Temple and Schur bounds for Mn₂Fe₂ as a butterfly

Sites 1, 2 are Mn²⁺ (s = 5/2); sites 3, 4 are Fe³⁺ (s = 5/2). H = Σ J Sᵢ·Sⱼ over 5 bonds (model values, cm⁻¹):
J = 25 on 2–3
J = 20 on 1–4, 2–4
J = 15 on 1–3
J = 5 on 1–2
Bound E(S), the lowest energy of total spin S, and find the ground state's spin.

Bounds are rounded outwards (lower ones down, upper ones up), and the squared elements w and the terms of Schur's sum are rounded up. Errors and differences come from the printed numbers.

With S(…) summing spins, H is H₀ = 5 S₁·S₂ + 20 S(1,2)·S(3,4) plus V = −5 S₁·S₃ + 5 S₂·S₃. If S(1,2) and S(3,4) have spins a and b, H₀ has Kambe's levels ε = −7.5 a(a+1) − 10 b(b+1) + 10 S(S+1) − 43.75. Piece by piece,
  −5 S₁·S₃ ≥ −5×(5/2)×(5/2) = −31.25
  5 S₂·S₃ ≥ −5×(5/2)×(5/2 + 1) = −43.75
So V ≥ −31.25 − 43.75 = −75.

By Weyl, a sector's nth level is at least its nth ε − 75; ρ is this bound for n = 2. Its first Kambe state has ⟨H⟩ = η ≥ E, where each bond of V adds J × projection factors × the dot product of the groups it joins. V's squared elements w to other states follow from 6j symbols, and only nonzero ones are listed. Temple gives E ≥ η − Σw/(ρ − η) if η < ρ. The Schur complement gives E ≥ L if L < ρ and Σ w/(ε − 75 − L) ≤ η − L.

S = 0, 6 multiplets: (a, b) = (5, 5) at ε = −568.75, (4, 4) at −393.75, (3, 3) at −253.75, (2, 2) at −148.75, …
  η = −568.75 − 5×(1/2)×(1/2)×(−30) + 5×(1/2)×(1/2)×(−30) = −568.75, and ρ = −468.75.
  To (4, 4) at −393.75: w = (−5 − 5)²×275/144 < 190.98
  Temple: E ≥ −568.75 − 190.98/100 ≥ −570.66.
  Schur: L = −570.63 works, as 190.98/101.88 ≤ 1.8746 ≤ 1.88.

S = 1, 15 multiplets: (a, b) = (5, 5) at ε = −548.75, (4, 5) at −473.75, (5, 4) at −448.75, (4, 4) at −373.75, …
  η = −548.75 − 5×(1/2)×(1/2)×(−29) + 5×(1/2)×(1/2)×(−29) = −548.75, and ρ = −548.75.
  To (4, 5) at −473.75: w = (−5 − 5)²×3/8 = 37.5
  To (4, 4) at −373.75: w = (−5 − 5)²×11/6 < 183.34
  Temple fails, as η ≥ ρ.
  Schur: L = −555.79 works, as 37.5/7.04 + 183.34/107.04 ≤ 5.3268 + 1.7129 = 7.0397 ≤ 7.04.

S = 2, 21 multiplets: (a, b) = (5, 5) at ε = −508.75, (4, 5) at −433.75, (5, 4) at −408.75, (3, 5) at −373.75, …
  η = −508.75 − 5×(1/2)×(1/2)×(−27) + 5×(1/2)×(1/2)×(−27) = −508.75, and ρ = −508.75.
  To (4, 5) at −433.75: w = (−5 − 5)²×13/12 < 108.4
  To (4, 4) at −333.75: w = (−5 − 5)²×91/54 < 168.6
  Temple fails, as η ≥ ρ.
  Schur: L = −519.95 works, as 108.4/11.2 + 168.6/111.2 ≤ 9.679 + 1.517 = 11.196 ≤ 11.2.

Diagonalization certifies −569.84710 ≤ E(0) ≤ −569.84709. Errors from that upper end, relative to η − E ≈ −568.75 + 569.84709 = 1.09709, with Schur and Ritz keeping the lowest Kambe states exactly:
  Weyl: ≥ −643.75 (6736%)
  Temple: ≥ −570.66 (74%)
  1 state: ≥ −570.63 (71%), ≤ −568.75 (100%)
  2 states: ≥ −569.8510 (0.36%), ≤ −569.834 (1.2%)
  3 states: ≥ −569.84713 (<0.01%), ≤ −569.84698 (0.010%)
With the true second level, about −397.22, in place of ρ, Temple's formula would give −568.75 − 190.98/171.53 ≈ −569.863, an error of 1.5%.

For other spins Weyl gives E(3) ≥ −523.75 from (5, 5), E(4) ≥ −443.75 from (5, 5), E(5) ≥ −343.75 from (5, 5), and no less for the rest. So S = 0 is lowest, by between −555.79 + 569.84709 = 14.05709 and −548.75 + 569.8471 = 21.0971 cm⁻¹.